Raising a lower bound with T1 and T2 operators, a few at a time: H₆⁻ as a regular octahedron with edges of 0.95 Å

H₆⁻, as a regular octahedron (1 opposite 3, 2 opposite 4) with edges of 0.95 Å. We keep all 7 electrons, in 6 delocalized ROHF/STO-6G orbitals of the doublet, named by their main parts. Filled in the mean field: 1 = s(H1) + s(H2) + s(H3) + s(H4) + s(H5) + s(H6), 2 = s(H5) − s(H6), 3 = s(H2) − s(H4). Half filled: 4 = s(H1) − s(H3). Empty: 5 = s(H1) − s(H2) + s(H3) − s(H4) − s(H5) − s(H6), 6 = s(H2) + s(H4) − s(H5) − s(H6).

Let a_p and b_p remove an up and a down electron from orbital p, and E_pq = a_p†a_q + b_p†b_q. Then H = Σ h_pq E_pq + ½ Σ (pq|rs) (E_pq E_rs − δ_qr E_ps) is defined by these rounded integrals, with h_pq = h_qp and (pq|rs) = (qp|rs) = (rs|pq). Any others are set to zero. That can drop small repulsion integrals. With that and the rounding, this H is only a model of the active space. Energies are in millihartree.
h11 = −3377, h22 = −2646, h33 = −2646, h44 = −2646, h55 = −1994, h66 = −1994, h15 = 7
(11|11) = 541, (11|22) = 516, (11|33) = 516, (11|44) = 517, (11|55) = 518, (11|66) = 517, (22|22) = 603, (22|33) = 451, (22|44) = 451, (22|55) = 476, (22|66) = 542, (33|33) = 603, (33|44) = 451, (33|55) = 476, (33|66) = 542, (44|44) = 603, (44|55) = 574, (44|66) = 442, (55|55) = 566, (55|66) = 478, (66|66) = 567
(12|12) = 113, (13|13) = 113, (14|14) = 115, (15|15) = 59, (16|16) = 58, (23|23) = 12, (24|24) = 12, (25|25) = 53, (26|26) = 147, (34|34) = 12, (35|35) = 53, (36|36) = 147, (45|45) = 194, (46|46) = 4, (56|56) = 46
(22|15) = −39, (22|16) = −66, (22|56) = 58, (33|15) = −39, (33|16) = 66, (33|56) = −58, (44|15) = 77, (55|15) = 49, (66|15) = −50
(12|25) = −70, (12|26) = −120, (13|35) = −70, (13|36) = 120, (14|45) = 140, (16|56) = −49, (25|26) = 83, (35|36) = −83

E₀ is the lowest energy of this finite-basis H for 7 electrons with total spin 1/2. ⟨H⟩ is linear in the moments γ_pq = ⟨E_pq⟩ and Γ(pq|rs) = ⟨E_pq E_rs⟩ − δ_qr γ_ps, the spin-free one- and two-electron reduced density matrices (RDMs). As H is real, we can take the state to be real, with γ_pq = γ_qp and Γ(pq|rs) = Γ(rs|pq) = Γ(qp|sr). Minimizing ⟨H⟩ over all values of the moments that meet a chosen set of necessary conditions is a semidefinite program, and gives a lower bound (the variational 2-RDM method, or bootstrap).

Our operators are the excitations E_pq, the triplet excitations M_pq = √6 b_p†a_q, the singlet pairs S_pq = b_q a_p + b_p a_q, the triplet pairs T_pq = √6 a_q a_p, the hole pairs S† and T†, and c_p = √2 a_p and c†. The square roots only clear fractions. Averaging a state over all directions of its spin leaves γ and Γ unchanged, so we always do so, for trial states too. Then γ and Γ determine the averages of our operators' products, through ⟨a_p†a_q⟩ = γ_pq/2, ⟨a_p†b_r†b_s a_q⟩ = [2Γ(pq|rs) + Γ(ps|rq)]/6 and ⟨a_p†a_r†a_s a_q⟩ = [Γ(pq|rs) − Γ(ps|rq)]/6, and the same with a and b exchanged.

The N-representability conditions that we impose are:
- Sum rules, two for the number of electrons and one for the total spin: Σ γ_pp = 7, Σ_r Γ(pq|rr) = 6γ_pq and Σ Γ(pq|qp) = −12.
- The square O†O has ⟨O†O⟩ ≥ 0 for every real combination O of the operators in a chosen basis, so that their moment matrix ⟨A†B⟩ is positive semidefinite. It has a block for each type of operator, and the constant 1 counts as type E. Complete blocks give the P (S, T), Q (S†, T†) and G (E, M) conditions.

For a cubic operator O, the three-body terms cancel in the anticommutator {O†, O} = O†O + OO†, which we take as its square. So ⟨{O†, O}⟩ ≥ 0 is one more condition on the same moments (Erdahl). Cubic operators in the basis get blocks of their own, with entries ⟨{A†, B}⟩. The blocks Ec and Ma hold the products E_pq c_r (spin 1/2) and M_pq a_r (spin 3/2), and if complete they give the T2 condition. Sc and Ta hold S_pq c_r (spin 1/2) and T_pq a_r (spin 3/2), and give T1. Not all are independent, as S_pq c_r + S_qr c_p + S_rp c_q = 0. As in the T2′ condition, block Ec can also take linear operators L′ and L″, through ⟨(O + L′)†(O + L′) + (O + L″)(O + L″)†⟩ ≥ 0. We still write this as ⟨{O†, O}⟩, counting L′ and L″ among O's terms and marking them, as in c1′ and c1″.

This H is small enough to diagonalize, so we do that first. To make a trial state, we take the main kets of the exact lowest state, and optimize and round their amplitudes. This trial state, which we don't normalize, gives an upper bound. In its kets, pq creates the singlet pair a_p†b_q† + a_q†b_p†, pp creates a_p†b_p†, and a lone p creates a_p†.
ψ = 200|11 22 33 4⟩ − 20|11 22 66 4⟩ − 20|11 33 66 4⟩ + 14|11 22 56 4⟩ − 14|11 33 56 4⟩ − 13|14 22 33 5⟩ − 7|11 22 55 4⟩ − 7|11 33 55 4⟩ + 5|22 33 45 1⟩ − 5|22 33 55 4⟩ + 3|11 22 45 6⟩ − 3|11 33 45 6⟩ + 3|11 55 66 4⟩ + 2|14 22 66 5⟩ + 2|14 33 66 5⟩
Its energy is U ≈ −10156.013, and its correlation energy, counted from its first ket, is 74. The orbitals hold 1.99, 1.96, 1.96, 1.00, 0.03 and 0.05 electrons, each rounded separately. By the gap we mean U minus the lower bound, and by a gain or loss a rise or fall of the lower bound. We also use E₀ to judge our progress and decide when to stop.

We start with every linear and quadratic operator in the basis. The bound is then −10215.0.

At each step we look for single operators or small groups that would rule out the current minimizer, and shortlist them, mainly by cheap estimates that use ψ. We try each candidate by solving again, and keep the one that raises the bound most per operator. Those that we show or work through are picked afterwards: the winner, and a sample that favours large gains and violations. Choices are made before rounding, and ties or very near ties are broken arbitrarily. Gains, losses and computed bounds follow from the rounded gaps, so a very small gain or loss shows as zero. Moments, matrix entries, weights and other diagnostics are each rounded from unrounded values, so they can disagree in the last digits, or show as zero when small. Numbers are computed in floating point unless they are called proved. Proved bounds are rounded outwards, and the windows between them come from the printed numbers, as do percentages. By the minimizer we mean the optimal moments, taken near their analytic centre if they aren't unique.

In tables, O combines the new operators, and perhaps some already in the basis, so that its square has a negative average at the minimizer.

Step 1, showing only what we keep:
step | gap | add | O | ⟨{O†, O}⟩ | in ψ | gain
1 | 59.0 | M64a5 | M64a5 | −0.094 | 0.078 | 3.1

The dual solution is a certificate: it writes ⟨H⟩ as the bound plus nonnegative terms, such as weighted squares. A term's slack is its value in ψ, so the slacks add up to the gap and show where the bound, or ψ, falls short. In a tight certificate, an operator's square can therefore have a large weight only if the operator nearly annihilates ψ. A certificate's split into squares isn't unique, so squares that we quote in different places can come from different splits.

Step 2. The gap is 55.9. We try 30 candidates, and show 6.
Slack in each block or other part of the certificate, leaving out any that rounds to zero: E 12, M 14, S 10, S† 10, T 3, T† 1, Ma 6.
Terms with most slack, taking at most one from each block: the square of E45 + 0.32 E14 + 0.22 E41 + 0.18 E54 with weight 196 has 7; the square of M15 + 0.58 M66 − 0.24 M44 − 0.16 M55 + … with weight 57 has 6; the square of M64a5 with weight 78 has 6.
Gains from some candidates: E64c5 → 1.8; E65c4 → 0.5; S34c5 and S34c6 → 1.2; S46c3 → 0.3; T14a5 → 1.7; T23a6 → 1.3.
A larger group can help where its members can't. So when progress is slow, we may also add many of a block's operators at once, and repeatedly drop those that the certificate needs least. Of the groups along the way that are small enough for one step (never over 14) and keep over 15% of the gain that the pruning starts with, we take the one that gains most per operator. Blocks that are hardly violated or lack fewer than four operators are left out. A dash means that the operators added gain too little to be worth pruning, or that pruning left no such group. In blocks Ec, Ma and Sc the pruning starts from only 64 of the missing operators.
block | lowest eigenvalue if complete | missing operators | gain from all | group left by pruning | its gain | per operator
Ec | −0.15 | 228 | 48.2 | E21c2, E22c1, E31c3, E33c1, E41c4, E44c1, E52c2, E53c3, E54c4, E62c2, E63c3, c5′, c6′ | 27.5 | 2.1
Ma | −0.14 | 89 | 22.4 | M52a5, M52a6, M53a5, M53a6 | 7.9 | 2.0
Sc | −0.17 | 90 | 27.8 | S23c6, S24c5, S34c5, S46c3 | 6.8 | 1.7
Ta | −0.074 | 20 | 12.1 | T12a5, T12a6, T13a5, T13a6, T14a5 | 11.9 | 2.4
We keep T12a5, T12a6, T13a5, T13a6 and T14a5.

Step 3. The gap is 44.0. We try 48 candidates, and show 4.
Gains from some candidates: E54c4, E62c2, E63c3, E65c6 and c5′ → 3.8; S22c5, S33c5, S44c6 and S55c6 → 1.6; S23c6 → 0.0; T23a6 → 0.2.
We again add many operators at once and prune them. In blocks Ec, Ma and Sc the pruning starts from only 64 of the missing operators.
block | lowest eigenvalue if complete | missing operators | gain from all | group left by pruning | its gain | per operator
Ec | −0.13 | 228 | 36.3 | E21c2, E22c1, E31c3, E33c1, E41c4, E44c1, E52c2, E53c3, E54c4, E62c2, E63c3, c5′, c6′ | 15.7 | 1.2
Ma | −0.11 | 89 | 10.5 | M25a6, M35a6, M45a6, M52a5, M52a6, M53a5, M53a6, M54a6, M62a6, M63a6 | 5.9 | 0.59
Sc | −0.18 | 90 | 15.9 | S22c1, S22c5, S22c6, S23c6, S24c5, S33c1, S33c5, S33c6, S34c5, S44c1, S44c5, S46c3, S55c1, S56c1 | 4.8 | 0.34
Ta | −0.031 | 15 | 0.2 | – | – | –
We keep E21c2, E22c1, E31c3, E33c1, E41c4, E44c1, E52c2, E53c3, E54c4, E62c2, E63c3, c5′ and c6′.

Steps 4 to 6, showing only what we keep:
step | gap | add | O | ⟨{O†, O}⟩ | in ψ | gain
4 | 28.25 | E15c1, c5″ | (no short one found with round coefficients and a sizeable violation) | – | – | 3.66
5 | 24.59 | E16c1, E56c5, c6″ | (no short one found with round coefficients and a sizeable violation) | – | – | 3.49
6 | 21.10 | S44c5 | S44c5 | −0.077 | 0 | 0.77

If a square averages to −v at the minimizer, forcing it up to zero should raise the bound by about kv²/2, where k is its stiffness. A new operator often gains more than that, since it allows other squares too. One extra solve gives the stiffness of every square: 1/k = gᵀ(∇²Φ)⁻¹g, where g is the gradient of that average with respect to the independent moments, and Φ = −μ Σ log det is the interior-point solver's barrier, summed over the blocks and scalar inequalities, at the central path's point with μ = gap/200.

Step 7. The gap is 20.33. We try 35 candidates, and show 7.
Terms with most slack: the square of S16† − 0.12 S22† + 0.12 S33† − 0.03 S56† with weight 321 has 3.8; the square of c5′ − 0.38 c5″ − 0.34 E15c1 + 0.2 E54c4 + … with weight 244 has 3.1; the square of S36 − 0.59 S35 + 0.06 S13 with weight 105 has 2.1.
add | lowest eigenvector of the enlarged matrix | eigenvalue −v | eigenvector's square in ψ | k | kv²/2 | gain
E11c5 | 0.8 E15c1 + 0.5 E11c5 − 0.3 c5″ + 0.09 c5′ + … | −0.0028 | 0.0033 | 15000 | 0.06 | 0.10
E11c6 | 0.8 E16c1 + 0.5 E11c6 − 0.3 c6″ − 0.08 E56c5 + … | −0.0042 | 0.012 | 21000 | 0.19 | 0.29
E44c5 | 0.8 c5′ − 0.4 c5″ − 0.3 E15c1 + 0.06 E44c5 + … | −0.0013 | 0.016 | 140000 | 0.12 | 0.30
E44c5, E45c4, c1′ | 0.8 c5′ − 0.4 c5″ + 0.3 c1′ − 0.2 E15c1 + … | −0.0055 | 0.025 | 62000 | 0.94 | 1.56
E44c5, E45c4, c1″ | 0.7 c5′ − 0.4 c1″ − 0.4 c5″ − 0.2 E15c1 + … | −0.0062 | 0.024 | 66000 | 1.3 | 1.95
S22c5, S22c6 | 0.9 S22c6 + 0.5 S22c5 − 0.04 S44c5 | −0.078 | 0.051 | 410 | 1.2 | 0.85
S33c5, S33c6 | 0.9 S33c6 − 0.5 S33c5 + 0.04 S44c5 | −0.078 | 0.051 | 410 | 1.2 | 0.85
We keep E44c5, E45c4 and c1″. The new certificate has E45c4 in the square of c5′ − 0.54 c1″ − 0.44 c5″ − 0.34 E15c1 + 0.14 E45c4 + …, with weight 260, and its cross terms with E45c4 supply 24 of the coefficient 115 of Γ(14|41) in ⟨H⟩.

Step 8. The gap is 18.38. We try 30 candidates, and show 7.
The minimizer has Γ(33|33) = 1.28 (1.96 in ψ). For A = S33c6 and B = S33c5,
⟨{A†, A}⟩ = 8 − 8γ33 − 4γ66 + 4Γ(33|33) + 4Γ(33|66) = 0.02
⟨{A†, B}⟩ = −4γ56 + 4Γ(33|56) = 0.16, ⟨{B†, B}⟩ = 8 − 8γ33 − 4γ55 + 4Γ(33|33) + 4Γ(33|55) = 0.19
So O = A − 0.6B has ⟨{O†, O}⟩ = −0.10, against 0.068 in ψ.
Adding S33c5 and S33c6 would give the enlarged matrix the lowest eigenvalue −0.075, whose eigenvector's square has stiffness 370, which suggests a gain of 1.0. They gain 0.64, and separately they gain 0.00 and 0.00.
Other candidates:
add | eigenvector | −v | in ψ | k | kv²/2 | gain
E15c5, E26c2, E36c3 | 0.9 c1″ − 0.2 c5′ − 0.1 E45c4 + 0.1 c5″ + … | −0.0081 | 0.0053 | 26000 | 0.85 | 1.06
E22c5 | 0.8 c6′ − 0.3 c6″ − 0.3 E16c1 + 0.06 E22c5 + … | −0.0012 | 0.0045 | 190000 | 0.14 | 0.31
E26c2 | 0.6 c1″ + 0.5 c6′ − 0.5 c5′ + 0.08 E26c2 + … | −0.0021 | 0.0068 | 72000 | 0.16 | 0.16
E26c2, E36c3 | 0.9 c1″ − 0.3 c5′ − 0.1 E45c4 + 0.1 c5″ + … | −0.0051 | 0.0056 | 30000 | 0.39 | 0.41
E51c1 | 0.9 c5′ − 0.3 c1″ − 0.2 c5″ + 0.04 E51c1 + … | −0.0021 | 0.0093 | 150000 | 0.33 | 0.74
S22c5, S22c6 | 0.9 S22c6 + 0.5 S22c5 + … | −0.075 | 0.051 | 370 | 1.0 | 0.64
We keep E51c1.

Step 9. The gap is 17.64. We try 51 candidates, and show 5.
Slack by part: E 1.6, M 1.6, S 4.3, S† 4.5, T† 0.1, Ec 5.5.
Gains from some candidates: E25c2, E26c2, E35c3, E36c3 and c1′ → 2.39; E26c2, E36c3 and c1′ → 0.50; S22c5, S22c6, S33c5 and S33c6 → 1.32; S33c5 and S33c6 → 0.59; S34c1, S45c3 and S46c3 → 0.08.
We again add many operators at once and prune them. In blocks Ec, Ma and Sc the pruning starts from only 64 of the missing operators.
block | lowest eigenvalue if complete | missing operators | gain from all | group left by pruning | its gain | per operator
Ec | −0.034 | 206 | 10.12 | E16c6, E22c6, E25c2, E26c2, E33c6, E35c3, E36c3 | 4.54 | 0.65
Ma | −0.021 | 89 | 0.13 | – | – | –
Sc | −0.085 | 89 | 3.83 | S22c5, S22c6, S33c5, S33c6 | 1.32 | 0.33
We keep E16c6, E22c6, E25c2, E26c2, E33c6, E35c3 and E36c3.

Step 10. The gap is 13.10. We try 30 candidates, and show 8.
Slack by part: E 1.8, M 0.5, S 3.7, S† 1.5, Ec 5.6.
Terms with most slack: the square of c5′ + 0.38 c1″ − 0.18 c5″ + 0.17 E54c4 + … with weight 348 has 2.8; the square of S36 − 0.62 S35 + 0.04 S13 with weight 68 has 1.2.
The minimizer has γ44 = 1.63 (1.00 in ψ). For A = S45c1,
⟨{A†, A}⟩ = 4 − 2γ11 − 2γ44 − 2γ55 + Γ(11|44) + Γ(11|55) + 2Γ(44|55) + 2Γ(45|54) = −0.008
So O = A has ⟨{O†, O}⟩ = −0.0080, against 0.037 in ψ.
Adding S45c1 would give eigenvalue −0.0076 and stiffness 3600, so we expect 0.10. It gains 0.16.
Other candidates:
add | eigenvector | −v | in ψ | k | kv²/2 | gain
E51c5 | 0.8 c5′ + 0.3 c1″ − 0.3 c5″ + 0.2 E51c5 + … | −0.0019 | 0.0084 | 75000 | 0.14 | 0.46
E55c1 | 0.8 c1″ − 0.5 c5′ + 0.2 c5″ − 0.07 E55c1 + … | −0.00076 | 0.0040 | 620000 | 0.18 | 0.27
E55c5 | 0.8 c1″ − 0.3 E55c5 + 0.3 c5′ + 0.3 c5″ + … | −0.0030 | 0.0032 | 98000 | 0.44 | 0.65
E61c1 | 0.9 c6′ − 0.3 c6″ − 0.2 E16c1 + 0.03 E61c1 + … | −0.0013 | 0.0045 | 190000 | 0.16 | 0.34
E61c5 | 0.8 c6′ − 0.4 c6″ − 0.3 E16c1 − 0.1 E61c5 + … | −0.0011 | 0.0054 | 73000 | 0.04 | 0.16
E64c4 | 0.8 c6′ − 0.4 c6″ − 0.2 E16c1 − 0.03 E64c4 + … | −0.0014 | 0.0042 | 26000 | 0.03 | 0.08
S26c3 | S26c3 | −0.0065 | 0 | 1800 | 0.04 | 0.03
We keep E55c5.

Step 11. The gap is 12.45. We try 30 candidates, and show 7.
The minimizer has Γ(22|33) = 2.53 (3.85 in ψ). For A = S36c2,
⟨{A†, A}⟩ = 4 − 2γ22 − 2γ33 − 2γ66 + Γ(22|33) + Γ(22|66) + 2Γ(33|66) + 2Γ(36|63) = −0.0064
So O = A has ⟨{O†, O}⟩ = −0.0064, against 0 in ψ.
Adding S36c2 would give eigenvalue −0.0064 and stiffness 1900, so we expect 0.04. It gains 0.04.
Other candidates:
add | eigenvector | −v | in ψ | k | kv²/2 | gain
E11c1 | 0.9 c1″ + 0.3 E11c1 + 0.1 c5″ − 0.1 E45c4 + … | −0.0036 | 0.0039 | 24000 | 0.16 | 0.20
E15c5 | 0.9 c1″ + 0.2 c5″ − 0.1 E55c5 − 0.03 E15c5 + … | −0.0018 | 0.0029 | 180000 | 0.29 | 0.53
E55c1 | 0.9 c1″ − 0.2 c5′ + 0.2 c5″ − 0.04 E55c1 + … | −0.00029 | 0.0031 | 1200000 | 0.05 | 0.11
E61c5 | 0.9 c6′ − 0.3 c6″ − 0.2 E16c1 − 0.1 E61c5 + … | −0.00092 | 0.0046 | 93000 | 0.04 | 0.14
S26c3 | S26c3 | −0.0064 | 0 | 1900 | 0.04 | 0.04
S45c1 | S45c1 | −0.0063 | 0.037 | 3800 | 0.08 | 0.15
We keep E15c5.

Step 12. The gap is 11.92. We try 30 candidates, and show 7.
Gains from some candidates: E14c4 → 0.27; E22c5 → 0.38; E61c1 → 0.41; E61c5 → 0.14; E65c6 → 0.11; S13c4, S35c4 and S36c4 → 0.26; S26c3 → 0.05.
We again add many operators at once and prune them. In blocks Ec, Ma and Sc the pruning starts from only 64 of the missing operators.
block | lowest eigenvalue if complete | missing operators | gain from all | group left by pruning | its gain | per operator
Ec | −0.016 | 197 | 4.40 | E11c5, E14c4 | 0.91 | 0.46
Ma | −0.011 | 89 | 0.08 | – | – | –
Sc | −0.035 | 89 | 2.50 | S22c5, S22c6, S26c3, S33c5, S33c6, S36c2 | 0.56 | 0.093
We keep E11c5 and E14c4.

Step 13. The gap is 11.01. We try 31 candidates, and show 10.
The minimizer has Γ(22|33) = 2.48 (3.85 in ψ). For A = S36c2,
⟨{A†, A}⟩ = 4 − 2γ22 − 2γ33 − 2γ66 + Γ(22|33) + Γ(22|66) + 2Γ(33|66) + 2Γ(36|63) = −0.0041
So O = A has ⟨{O†, O}⟩ = −0.0041, against 0 in ψ.
Adding S36c2 would give eigenvalue −0.0041 and stiffness 1900, so we expect 0.02. It gains 0.01.
Other candidates:
add | eigenvector | −v | in ψ | k | kv²/2 | gain
E13c3 | 0.6 c5′ − 0.6 c6′ − 0.3 c5″ − 0.2 E13c3 + … | −0.0012 | 0.0057 | 100000 | 0.07 | 0.21
E22c5 | 0.9 c6′ − 0.2 c6″ − 0.2 c5″ + 0.06 E22c5 + … | −0.0011 | 0.0034 | 390000 | 0.24 | 0.35
E33c5 | 0.9 c6′ − 0.2 c6″ + 0.2 c5″ − 0.06 E33c5 + … | −0.0011 | 0.0034 | 390000 | 0.24 | 0.35
E61c1 | 0.9 c6′ − 0.2 c6″ + 0.1 E62c2 + 0.03 E61c1 + … | −0.0016 | 0.0044 | 180000 | 0.23 | 0.43
E61c1, E64c4 | 0.9 c6′ − 0.3 c6″ − 0.1 E16c1 + 0.1 E62c2 + … | −0.0041 | 0.0055 | 12000 | 0.10 | 0.52
E61c5 | 0.9 c6′ − 0.3 c6″ − 0.2 E16c1 − 0.1 E61c5 + … | −0.0010 | 0.0038 | 110000 | 0.06 | 0.16
S13c4, S35c4, S36c4 | 0.8 S35c4 − 0.6 S36c4 − 0.03 S13c4 | −0.015 | 0.015 | 2600 | 0.29 | 0.26
S23c6 | S23c6 | −0.0081 | 0 | 50 | <0.01 | 0.00
S33c5, S33c6 | 0.9 S33c6 − 0.5 S33c5 − 0.06 S44c5 | −0.029 | 0.049 | 300 | 0.13 | 0.08
We keep E61c1.

Step 14. The gap is 10.58. We try 31 candidates, and show 6.
The minimizer has γ44 = 1.68 (1.00 in ψ). For A = S35c4, B = S36c4 and C = S13c4,
⟨{A†, A}⟩ = 4 − 2γ33 − 2γ44 − 2γ55 + Γ(33|44) + 2Γ(33|55) + 2Γ(35|53) + Γ(44|55) = 0.024
⟨{A†, B}⟩ = −2γ56 + 2Γ(33|56) + 2Γ(35|63) + Γ(44|56) = 0.047, ⟨{B†, B}⟩ = 4 − 2γ33 − 2γ44 − 2γ66 + Γ(33|44) + 2Γ(33|66) + 2Γ(36|63) + Γ(44|66) = 0.050
⟨{A†, C}⟩ = −2γ15 + 2Γ(13|35) + 2Γ(15|33) + Γ(15|44) = 0.04, ⟨{B†, C}⟩ = −2γ16 + 2Γ(13|36) + 2Γ(16|33) + Γ(16|44) = −0.10, ⟨{C†, C}⟩ = 4 − 2γ11 − 2γ33 − 2γ44 + 2Γ(11|33) + Γ(11|44) + 2Γ(13|31) + Γ(33|44) = 2.61
So O = A − 0.8B − 0.04C has ⟨{O†, O}⟩ = −0.025, against 0.023 in ψ.
Adding S13c4, S35c4 and S36c4 would give eigenvalue −0.015 and stiffness 2600, so we expect 0.29. They gain 0.26, though none of them helps alone.
Other candidates:
add | eigenvector | −v | in ψ | k | kv²/2 | gain
E13c3 | 0.6 c6′ − 0.6 c5′ + 0.2 c5″ + 0.2 E13c3 + … | −0.0010 | 0.0053 | 130000 | 0.07 | 0.18
E22c5 | 0.9 c6′ − 0.2 c6″ − 0.2 c5″ + 0.06 E22c5 + … | −0.0011 | 0.0038 | 420000 | 0.25 | 0.36
E65c6 | 0.8 c5′ + 0.5 c1″ + 0.1 E54c4 + 0.1 E65c6 + … | −0.00075 | 0.0050 | 120000 | 0.03 | 0.10
S23c6 | S23c6 | −0.0069 | 0 | 46 | <0.01 | 0.00
S25c4, S26c4 | 0.8 S25c4 + 0.6 S26c4 | −0.012 | 0.015 | 2100 | 0.15 | 0.12
We keep E22c5.

Step 15. The gap is 10.22. We try 48 candidates, and show 7.
The minimizer has Γ(22|22) = 1.24 (1.96 in ψ). For A = S22c6 and B = S22c5,
⟨{A†, A}⟩ = 8 − 8γ22 − 4γ66 + 4Γ(22|22) + 4Γ(22|66) = 0.051
⟨{A†, B}⟩ = −4γ56 + 4Γ(22|56) = −0.134, ⟨{B†, B}⟩ = 8 − 8γ22 − 4γ55 + 4Γ(22|22) + 4Γ(22|55) = 0.20
So O = A + 0.6B has ⟨{O†, O}⟩ = −0.038, against 0.068 in ψ.
Adding S22c5 and S22c6 would give eigenvalue −0.027 and stiffness 340, so we expect 0.12. They gain 0.06, and separately they gain 0.00 and 0.00.
Other candidates:
add | eigenvector | −v | in ψ | k | kv²/2 | gain
E56c6 | 0.9 c1″ + 0.2 c5′ + 0.2 E56c6 + 0.2 c5″ + … | −0.0013 | 0.0016 | 130000 | 0.11 | 0.24
E65c6, E66c5 | 0.9 c1″ + 0.3 E65c6 + 0.2 E66c5 − 0.2 E15c1 + … | −0.0015 | 0.0019 | 94000 | 0.11 | 0.27
E66c1 | 0.9 c5′ + 0.3 c1″ + 0.1 E54c4 − 0.04 E66c1 + … | −0.00027 | 0.0045 | 370000 | 0.01 | 0.05
M45a6, M54a6 | M64a5 + 0.2 M54a6 − 0.05 M45a6 | −0.0028 | 0.070 | 540 | <0.01 | 0.00
S33c5, S33c6 | 0.9 S33c6 − 0.5 S33c5 + 0.03 S44c5 | −0.027 | 0.050 | 320 | 0.12 | 0.06
S35c4, S36c4 | 0.8 S35c4 − 0.6 S36c4 | −0.012 | 0.016 | 2100 | 0.15 | 0.11
We keep E56c6. Since E56c6 takes an electron from the nearly empty orbital 6, and its adjoint takes an electron from the nearly empty orbital 5, both nearly annihilate ψ, and its square averages to only 0.057 there. The new certificate has E56c6 in the square of c1″ + 0.41 c5′ + 0.25 c5″ + 0.06 E56c6 + …, with weight 493, and its cross terms with E56c6 supply −61 of the coefficient −98 of Γ(16|56) in ⟨H⟩.

Step 16. The gap is 9.98. We try 48 candidates, and show 8.
The minimizer has Γ(22|33) = 2.48 (3.85 in ψ). For A = S26c3,
⟨{A†, A}⟩ = 4 − 2γ22 − 2γ33 − 2γ66 + Γ(22|33) + 2Γ(22|66) + 2Γ(26|62) + Γ(33|66) = −0.0036
So O = A has ⟨{O†, O}⟩ = −0.0036, against 0 in ψ.
Adding S26c3 would give eigenvalue −0.0036 and stiffness 1900, so we expect 0.01. It gains 0.01.
Other candidates:
add | eigenvector | −v | in ψ | k | kv²/2 | gain
E11c1, c1′ | 0.7 c1″ − 0.4 c1′ + 0.4 E11c1 + 0.2 c5″ + … | −0.0024 | 0.0031 | 16000 | 0.05 | 0.05
E13c3 | 0.6 c6′ − 0.6 c5′ − 0.3 c1″ + 0.2 E13c3 + … | −0.00095 | 0.0043 | 160000 | 0.07 | 0.19
E61c6, E66c1 | 0.8 c5′ − 0.4 E61c6 − 0.3 c5″ − 0.2 E66c1 + … | −0.0033 | 0.0081 | 43000 | 0.23 | 0.45
M45a6, M54a6 | M64a5 + 0.2 M54a6 − 0.05 M45a6 | −0.0038 | 0.071 | 620 | <0.01 | 0.01
S22c5, S22c6 | 0.9 S22c6 + 0.5 S22c5 + … | −0.024 | 0.051 | 350 | 0.10 | 0.08
S25c4, S26c4 | 0.8 S25c4 + 0.6 S26c4 | −0.011 | 0.015 | 2400 | 0.15 | 0.12
S26c3, S36c2 | 0.7 S26c3 − 0.7 S36c2 | −0.027 | 0 | 160 | 0.06 | 0.04
We keep E61c6 and E66c1.

Step 17. The gap is 9.53. We try 42 candidates, and show 9.
Terms with most slack: the square of c5′ + 0.16 E14c4 + 0.15 E54c4 − 0.13 c5″ + … with weight 424 has 2.2; the square of E45 + 0.42 E14 + 0.13 E54 + 0.12 E41 + … with weight 125 has 1.3.
The minimizer has Γ(22|33) = 2.48 (3.85 in ψ). For A = S36c2,
⟨{A†, A}⟩ = 4 − 2γ22 − 2γ33 − 2γ66 + Γ(22|33) + Γ(22|66) + 2Γ(33|66) + 2Γ(36|63) = −0.0008
So O = A has ⟨{O†, O}⟩ = −0.00080, against 0 in ψ.
Adding S36c2 would give eigenvalue −0.00078 and stiffness 2100, so we expect less than 0.01. It gains 0.00.
Other candidates:
add | eigenvector | −v | in ψ | k | kv²/2 | gain
E12c2 | 0.7 c6′ + 0.5 c5′ − 0.2 c5″ − 0.2 E12c2 + … | −0.00079 | 0.0044 | 220000 | 0.07 | 0.15
E13c3 | 0.7 c6′ − 0.6 c5′ + 0.2 E13c3 + 0.1 E63c3 + … | −0.00076 | 0.0041 | 230000 | 0.07 | 0.17
E45c6, E64c5, E65c4 | 0.7 E64c5 + 0.7 E65c4 + 0.022 E45c6 | −0.00075 | 0.038 | 6500 | <0.01 | 0.00
E64c4 | 0.9 c6′ − 0.2 c6″ + 0.1 E62c2 − 0.04 E64c4 + … | −0.0024 | 0.0040 | 15000 | 0.04 | 0.14
E66c6 | 0.9 c6′ − 0.1 E66c6 − 0.1 c5″ − 0.09 E21c2 + … | −0.00028 | 0.0022 | 170000 | 0.01 | 0.03
S22c5, S22c6 | 0.9 S22c6 + 0.5 S22c5 + 0.04 S44c5 | −0.030 | 0.050 | 410 | 0.18 | 0.12
S26c3, S36c2 | 0.7 S26c3 − 0.7 S36c2 | −0.030 | 0 | 160 | 0.07 | 0.02
T23a6 | T23a6 | −0.0041 | 0 | 150 | <0.01 | 0.00
We keep E13c3. Since E13c3 puts an electron into the nearly full orbital 1, and its adjoint puts an electron into the nearly full s(H2) − s(H4), both nearly annihilate ψ, and its square averages to only 0.051 there. The new certificate has E13c3 in the square of c6′ − 0.81 c5′ + 0.17 E63c3 + 0.12 E13c3 + …, with weight 282.

Step 18. The gap is 9.36. We try 43 candidates, and show 10.
The minimizer has γ44 = 1.69 (1.00 in ψ). For A = S44c5 and B = S44c1,
⟨{A†, A}⟩ = 8 − 8γ44 − 4γ55 + 4Γ(44|44) + 4Γ(44|55) = 0
⟨{A†, B}⟩ = −4γ15 + 4Γ(15|44) = −0.071, ⟨{B†, B}⟩ = 8 − 4γ11 − 8γ44 + 4Γ(11|44) + 4Γ(44|44) = 5.59
So O = A + 0.01B has ⟨{O†, O}⟩ = −0.00086, against 0 in ψ.
Adding S44c1 would give eigenvalue −0.00091 and stiffness 4300, so we expect less than 0.01. It gains 0.01.
Other candidates:
add | eigenvector | −v | in ψ | k | kv²/2 | gain
E12c2 | 0.7 c5′ + 0.5 c6′ − 0.3 c5″ − 0.2 E12c2 + … | −0.0011 | 0.0056 | 120000 | 0.07 | 0.17
E45c6, E64c5, E65c4 | 0.7 E64c5 + 0.7 E65c4 + 0.022 E45c6 | −0.0010 | 0.038 | 6200 | <0.01 | 0.00
E64c4 | 0.9 c6′ − 0.2 c6″ + 0.1 E62c2 − 0.04 E64c4 + … | −0.0024 | 0.0038 | 15000 | 0.04 | 0.14
E65c5 | 0.9 c6′ − 0.1 c6″ + 0.1 E65c5 + 0.1 E62c2 + … | −0.0010 | 0.0032 | 85000 | 0.04 | 0.12
S24c5, S26c4 | 0.9 S24c5 − 0.3 S26c4 | −0.016 | 0.040 | 53 | 0.01 | 0.00
S26c3, S36c2 | 0.7 S36c2 − 0.7 S26c3 | −0.034 | 0 | 150 | 0.09 | 0.02
S33c5, S33c6 | 0.9 S33c6 − 0.5 S33c5 + … | −0.040 | 0.050 | 560 | 0.45 | 0.36
S45c1 | S45c1 | −0.0024 | 0.037 | 3200 | 0.01 | 0.01
T23a6 | T23a6 | −0.0059 | 0 | 140 | <0.01 | 0.00
We keep S33c5 and S33c6. The new certificate has S33c5 in the square of S33c6 − 0.6 S33c5 − 0.05 S44c5, with weight 11, and its cross terms with S33c5 supply −51 of the coefficient −116 of Γ(33|56) in ⟨H⟩.

At steps 6, 13 and 15 we also tried adding many operators at once and pruning them, but got no better small group. With 48 operators added, the bound is −10165.01 and the gap is 9.00. We stop here to keep the program small.

To judge what completing one block would gain, we can add up kv²/2 over the negative eigenvectors that it would have at the last minimizer:
block | lowest eigenvalue | Σ kv²/2 | gain
Ec | −0.010 | 1.2 | 1.72
Ma | −0.0017 | <0.01 | 0.00
Sc | −0.041 | 1.7 | 1.60
Ta | 0.0029 | 0 | 0.00
Completing every cubic block would leave a gap of 6.15.

To see which of the first 17 choices still matter, we take each out of the final basis in turn:
operators | gain when added | loss if removed now
M64a5 | 3.1 | 0.00
T12a5, T12a6, T13a5, T13a6, T14a5 | 11.9 | 0.00
E21c2, E22c1, E31c3, E33c1, E41c4, E44c1, E52c2, E53c3, E54c4, E62c2, E63c3, c5′, c6′ | 15.7 | 24.5
E15c1, c5″ | 3.66 | 0.89
E16c1, E56c5, c6″ | 3.49 | 0.59
S44c5 | 0.77 | 0.57
E44c5, E45c4, c1″ | 1.95 | 7.19
E51c1 | 0.74 | 0.38
E16c6, E22c6, E25c2, E26c2, E33c6, E35c3, E36c3 | 4.54 | 6.78
E55c5 | 0.65 | 0.47
E15c5 | 0.53 | 1.21
E11c5, E14c4 | 0.91 | 0.74
E61c1 | 0.43 | 0.58
E22c5 | 0.36 | 0.37
E56c6 | 0.24 | 0.38
E61c6, E66c1 | 0.45 | 0.46
E13c3 | 0.17 | 0.43

Call an orbital full if it holds over 1.5 electrons in ψ, empty if under 0.5, and otherwise half-full. This is what the bound loses when a whole class of operators is taken out of the basis, leaving aside the constant and any linear operators:
block | takes electrons from | puts them into | operators | loss
Ec | empty, full | full | 10 | 8.64
Ec | full, full | full | 5 | 8.55
Ec | half-full, half-full | full | 1 | 0.69
Ec | empty, empty | full | 2 | 1.94
Ec | full, half-full | half-full | 2 | 2.91
Ec | empty, half-full | half-full | 2 | 3.40
Ec | full, full | empty | 6 | 18.33
Ec | half-full, half-full | empty | 1 | 4.37
Ec | empty, empty | empty | 3 | 1.09
Ec | empty, full | empty | 2 | 0.46
Ma | empty, half-full | empty | 1 | 0.00
Sc | empty, full, full | – | 2 | 0.36
Sc | empty, half-full, half-full | – | 1 | 0.57
Ta | empty, full, full | – | 4 | 0.00
Ta | empty, full, half-full | – | 1 | 0.00

The sum-of-squares certificate for the conditions that we chose, rounded to rational numbers and verified in exact arithmetic, proves E₀ ≥ −10165.02. These are some of its main squares:
weight | operator | slack
123 | E45 + 0.46 E14 + 0.13 E54 + 0.12 E41 + … | 1.1
89 | E36 − 0.57 E35 + 0.54 E13 + 0.13 E63 + … | 0.3
572 | c1″ + 0.27 c5″ + 0.22 c5′ − 0.1 E55c5 + … | 0.7
442 | c6′ − 0.12 c5″ + 0.11 E63c3 + 0.11 E62c2 + … | 1.2
425 | c5′ + 0.15 E14c4 + 0.15 E54c4 − 0.12 c5″ + … | 1.9
11 | S33c6 − 0.6 S33c5 | 0.7
To see why E45 and E41 go together, note that E45|14 22 33 5⟩ = E41|11 22 33 4⟩ and E45|22 33 45 1⟩ = −2 E41|11 22 33 4⟩. In ψ, |14 22 33 5⟩, |22 33 45 1⟩ and |11 22 33 4⟩ have amplitudes −13, 5 and 200, so they cancel in E45 + 0.12 E41. Its square averages to 0.0059 in ψ, against 0.019 for E45 alone.
Note that E36|11 22 66 4⟩ = E63|11 22 33 4⟩. These kets have amplitudes −20 and 200 in ψ, so they cancel in E36 + 0.1 E63. Its square averages to 0.0081 in ψ, against 0.028 for E36 alone.

With the trial state, we have proved −10165.02 ≤ E₀ ≤ −10156.01, a window of 9.01, or 12% of ψ's correlation energy. Our earlier diagonalization gave E₀ ≈ −10156.83, so the lower bound is off by 8.19 and the upper by 0.82.